Cluster expansion of a lattice gas on the two-sublattice honeycomb lattice: how to share the energy among clusters

The infinite two-sublattice honeycomb lattice consists of the integer points (x, y) with x − y ≡ 1 (type A) or 2 (type B) mod 3, with metric R² = x² + xy + y². Each site has an occupation n = 0 or 1, and H = Σ V nᵢnⱼ + Σ W nᵢnⱼnₖ − Σ μ nᵢ, counting each pair once, with couplings labelled by symmetry class. W acts on every image of the triangle (1,0), (0,1), (0,2) (3/2 per site).

class | R² | example | pairs per site
1 | 1 | (1,0) to (0,1), A–B | 3/2

Bound the ground-state energy per site, E₀, for (V₁, W, μ) = (4, 1, 13) and (4, 1, 12).

Lower bounds given as decimals are rounded down. Gaps come from the printed bounds.

With spatial averages θ = ⟨n⟩, P = ⟨nᵢnⱼ⟩ and T = ⟨nᵢnⱼnₖ⟩, the energy per site is E = (3/2)V₁P₁ + (3/2)WT − (1/2)μθ_A − (1/2)μθ_B. If a cluster's energy ε averages to E over its symmetry images, then E₀ ≥ min ε. Equal shares divide each coefficient by the number of such terms in the cluster. Optimized shares, from a linear program, move weight between terms that are congruent under the lattice's symmetries. Consistent marginals also allow differences of congruent products that are not in H, which average to zero too. Every bound is checked exactly on all states. The clusters need not be nested, and a site's letter also stands for its value.

sites | cluster | terms in θ_A, θ_B, P₁, T | states up to symmetry
4 | a (1,0), b (−1,1), c (0,1), d (0,2) | 3, 1, 3, 3 | 8
6 | a (1,0), b (2,0), c (0,1), d (2,1), e (0,2), f (1,2) | 3, 3, 6, 3 | 20
7 | a (0,−1), b (−2,0), c (−1,0), d (1,0), e (−1,1), f (0,1), g (0,2) | 5, 2, 6, 6 | 72
10 | a (2,−2), b (0,−1), c (1,−1), d (3,−1), e (1,0), f (2,0), g (−1,1), k (0,1), l (2,1), m (0,2) | 7, 3, 9, 9 | 208
11 | a (2,−2), b (0,−1), c (1,−1), d (3,−1), e (−1,0), f (1,0), g (2,0), k (−1,1), l (0,1), m (2,1), o (0,2) | 7, 4, 11, 10 | 1088

The 4-site cluster can be checked by hand. The table below lists its states up to symmetry, with their sums of the terms in θ_A, θ_B, P₁, T, and their energies.
For (4, 1, 13), equal shares for (θ_A, θ_B, P₁, T) are (−13/6, −13/2, 2, 1/2), which gives ε₁ ≥ −20/3.
For (4, 1, 12), equal shares are (−2, −6, 2, 1/2), which gives ε₂ ≥ −6.

abcd | sums of its terms | 6ε₁ | 2ε₂
0000 | 0, 0, 0, 0 | 0 | 0
0001 | 1, 0, 0, 0 | −13 | −4
0010 | 0, 1, 0, 0 | −39 | −12
0011 | 1, 1, 1, 0 | −40 | −12
0101 | 2, 0, 0, 0 | −26 | −8
0111 | 2, 1, 2, 1 | −38 | −11
1101 | 3, 0, 0, 0 | −39 | −12
1111 | 3, 1, 3, 3 | −33 | −9

For (4, 1, 13), take vacancies only at (1,0), (0,2), with periods (3,0), (0,3) (6-site √3×√3 cell). Its moments (θ_A, θ_B, P₁, T) are (1/3, 1, 1/3, 0), so E₀ ≤ −20/3. The table gives a lowest state of each cluster under equal shares, and its lower bounds. Gaps, in brackets, are relative to the ordering energy (a uniformly random configuration’s energy minus this one’s), −77/16 + 20/3 = 89/48. Consistent marginals gain nothing over optimized shares on these clusters. An entry “same” repeats the bound to its left.

sites | lowest state | equal | optimized
4 | 0011 | −20/3 | same
6 | 011011 | −20/3 | same
7 | 1111011 | −36/5 (29%) | −20/3
10 | 1111011111 | −53/7 (49%) | −20/3
11 | 10111010111 | −7.883 (66%) | −20/3

So E₀ = −20/3. On 7 sites equal shares pick 1111011, which, averaged over the cluster's symmetries, gives ⟨ce⟩ = 0 but ⟨bc⟩ = 1, although these are congruent.

For (4, 1, 12), take particles on type A and vacancies on type B. Its moments are (1, 0, 0, 0), so E₀ ≤ −6. Gaps, in brackets, are relative to the ordering energy, −69/16 + 6 = 27/16. Consistent marginals gain nothing over optimized shares on these clusters.

sites | lowest state | equal | optimized
4 | 0010 | −6 | same
6 | 011001 | −6 | same
7 | 0110011 | −32/5 (24%) | −6
10 | 1111011111 | −93/14 (38%) | −6
11 | 10111010111 | −7.097 (65%) | −6

So E₀ = −6.

The linear programs for the two largest clusters took 0.06 s on 10 sites and 0.6 s on 11 sites.